Two electrons on a 4-sphere, between two solvable couplings

Two electrons on the surface of a 4-sphere in ℝ⁵ have H = −½(∇₁² + ∇₂²) + V, with V = 4/r along the chord r, for unit radius. For a radius of 4 bohr the energy is E/16 hartree. E is the lowest level of symmetry ³P°, whose states are functions of r times z₁ − z₂.

Bounds are rounded outwards (lower ones down, upper ones up), and λ's fraction of the way between the solvable couplings is rounded down. Relative errors come from the printed numbers.

Write the state as f(r) times the free state with orbital momenta 0 and 1. On f, H = 2 + K + V, and means ⟨…⟩ have the weight r⁵(4 − r²) on [0, 2]. Here Krᵏ = ¼k(k + 8) rᵏ − k(k + 4) rᵏ⁻². With V = λ/r and ε = E − 2, f = Σcₖrᵏ needs k(k + 4)cₖ = λcₖ₋₁ + [¼(k − 2)(k + 6) − ε]cₖ₋₂, with c₀ = 1.

To end at degree 1 the series needs ε = 9/4, and then c₁ = (1/5)λ and c₂ = −3/16 + (1/60)λ². The largest zero of c₂, λ² = 45/4, λ ≈ 3.354102, gives the nodeless ground state f ≈ 1 + 0.6708r.

To end at degree 2 the series needs ε = 5, and then c₁ = (1/5)λ, c₂ = −5/12 + (1/60)λ² and c₃ = −(29/630)λ + (1/1260)λ³. The largest zero of c₃, λ² = 58, λ ≈ 7.615773, gives likewise f ≈ 1 + 1.523r + 0.5500r².

ε(λ) is concave, being a minimum of linear functions, and λ = 4 lies at least 0.15155 of the way from 3.354102 to 7.615773, so ε ≥ 9/4 + 0.15155 × 11/4 ≥ 2.6667. The two exact states, used as trial states, give the tangents 9/4 + 0.645898 × 0.657809 ≤ 2.6749 and 5 − 3.615773 × 0.634420 ≤ 2.7061, whose slopes are their means of 1/r.

At λ = 4 itself, take ε = 2.52, the best from a scan, and stop at degree 2, working with exact coefficients and rounding only for display:
f ≈ 1 + 0.8r + 0.056667r²
(K + V − 2.52)f ≈ 0.01067r + 0.1405r².
Both are positive, so Barta gives ε ≥ 2.52.
With 3.2 and degree 1:
f ≈ 1 + 0.8r
(K + V − 3.2)f ≈ −0.7600r.
Their signs differ everywhere, so the mean energy is lower and ε ≤ 3.2.

⟨Krᵏ⟩ = 0 and ⟨r⟩ = 32/21 give ⟨r²⟩ = 12/5, ⟨r³⟩ = 128/33 and ⟨r⁴⟩ = 32/5. So Barta's unrounded f has ⟨f²⟩ ≈ 5.6183, mean 2.52 + 0.153677 and variance 0.000999. The second level is 5 at λ = 0, and it rises with λ, so Temple subtracts 0.000999/(5 − 2.673677).

Against the estimate ε ≈ 2.67349447 from 14 powers:
method | ε | relative error
chord | ≥ 2.6667 | 0.25%
series of degree 2 | ≥ 2.52 | 5.7%
Temple | ≥ 2.67324 | 0.0095%
better tangent | ≤ 2.6749 | 0.053%
series of degree 1 | ≤ 3.2 | 20%
mean of Barta's f | ≤ 2.67368 | 0.0069%
Hence 4.67324 ≤ E ≤ 4.67368.